Diffusion coefficient of a two-lane exclusion process

Each site of an infinite chain is a rung, with no particle (0), one in the upper (U) or lower (L) lane, or both (2). Strings of adjacent sites change at these rates:
U0 ⇌ 0U: 4 both ways
UL ⇌ 02: 2 both ways
20 ⇌ LU: 2 both ways
2L ⇌ L2: 1 both ways
U ⇌ L: 2 forward, 1/3 back
In equilibrium the sites are independent, and 0, U, L, 2 have probabilities 1/4, 1/12, 1/2, 1/6. Particles are conserved, so there is no gap: if nothing else is conserved, hydrodynamics predicts that a wave of small wave number k relaxes at the rate Dk². Bound the Green–Kubo coefficient D.

Bounds are rounded outwards (lower ones down, upper ones up). Percentages come from the printed bounds, and the one after “at least” is rounded down.

The density is 11/12, and the particle number's variance per site is χ = 59/144. By the Varadhan–Spohn formula, Dχ is the infimum of ΣPc(d + δG)². The sum is over the forward moves, of probability P, rate c and particle displacement d, and δG is the change in any weighted count G of local patterns. G = 0 gives Dχ ≤ (1/48)(4) + (1/24)(2) + (1/24)(2) + (1/12) = 1/3, so D ≤ 48/59.

Upper bounds. Let N count a pattern, with * for any site. Scaling one count optimally removes b²/A, where b = ΣPc·d·δG and A = ΣPc·δG². For G = N(2L) − N(L2), the flux Pc splits by (d, δG), apart from (0, 0), as (0, −1): 5/216, (0, 1): 5/216, (1, −2): 1/108, (1, −1): 1/27, (1, 0): 19/108, (1, 1): 1/9. The distinct gains from a pattern of up to 2 sites that contains no 0, alone or less its mirror image:
G | b | A | D ≤
N(UL) | 1/72 | 13/48 | 0.8119
N(U2) | 1/72 | 29/432 | 0.8066
N(L2) | −1/36 | 1/8 | 0.7985
N(LU) − N(UL) | −1/36 | 263/864 | 0.8074
N(2U) − N(U2) | −1/36 | 113/864 | 0.7992
N(2L) − N(L2) | 1/18 | 25/108 | 0.7811
Together, N(2L) − N(L2), N(LU) − N(UL) and N(2U) − N(U2) have A = [[200,92,−72], [92,263,−57], [−72,−57,113]]/864 and b = (1/18, −1/36, −1/36). The weights −A⁻¹b = (−165/563, 126/563, 78/563) remove b·A⁻¹b, and give D ≤ 0.7493.

Lower bounds. Take other reversible rates a, of either sign, on the same moves, such that forward minus backward rates in a window equal h(window less its last site) − h(window less its first). Then ΣPa·δG = 0 for every G, and Cauchy–Schwarz gives Dχ ≥ (ΣPad)²/Σ(Pa²/c).
With each rule padded to 2 sites (an odd extra site goes on the right), take a = 1 for U0→0U, 1 for UL→02, 1 for 20→LU, 1 for 2L→L2, and otherwise 0. Then h = [U] + [2], where brackets test a pattern. So Dχ ≥ (3/16)²/(25/192), and D ≥ 0.6589.
With each rule padded to 3 sites (an odd extra site goes on the right), take a = 106 for U00→0U0, 106 for U0U→0UU, 106 for U0L→0UL, 106 for U02→0U2, 64 for UL0→020, 64 for ULU→02U, 64 for ULL→02L, 64 for UL2→022, 64 for 200→LU0, 64 for 20U→LUU, 64 for 20L→LUL, 64 for 202→LU2, 57 for 2L0→L20, 57 for 2LU→L2U, 57 for 2LL→L2L, 57 for 2L2→L22, 36 for 0UU→0LU, 36 for 0UL→0LL, 42 for 0U2→0L2, −36 for UU0→UL0, 6 for UU2→UL2, −36 for LU0→LL0, 6 for LU2→LL2, −42 for 2U0→2L0, −6 for 2UU→2LU, −6 for 2UL→2LL, and otherwise 0. Then h = 106[U*] − 36[UU] − 36[UL] − 42[U2] + 6[LU] + 6[LL] + 7[L2] + 64[2*]. So Dχ ≥ (295/24)²/(25061/48), and D ≥ 0.7062.

Optimizing over all patterns, or all such rates, within a window:
sites | independent choices of a | D ≥ | D ≤ | seconds
2 | 1 | 0.6589 | 0.7493 | <0.01
3 | 3 | 0.7062 | 0.7408 | 0.03
4 | 15 | 0.7200 | 0.7392 | 0.7
5 | 59 | 0.7338 | – | 1

So 0.7338 ≤ D ≤ 0.7392, a width of 0.73% of the upper bound. The uncorrelated estimate G = 0 is too high by at least 10%. With the same rates at other densities (a on 4 sites, G on 3):
density | bound from G = 0 | D ≥ | D ≤
67/308 | 0.6215 | 0.5787 | 0.5922
1/2 | 0.6982 | 0.6172 | 0.6395
19/14 | 0.8768 | 0.8206 | 0.8303
129/76 | 0.8753 | 0.8539 | 0.8569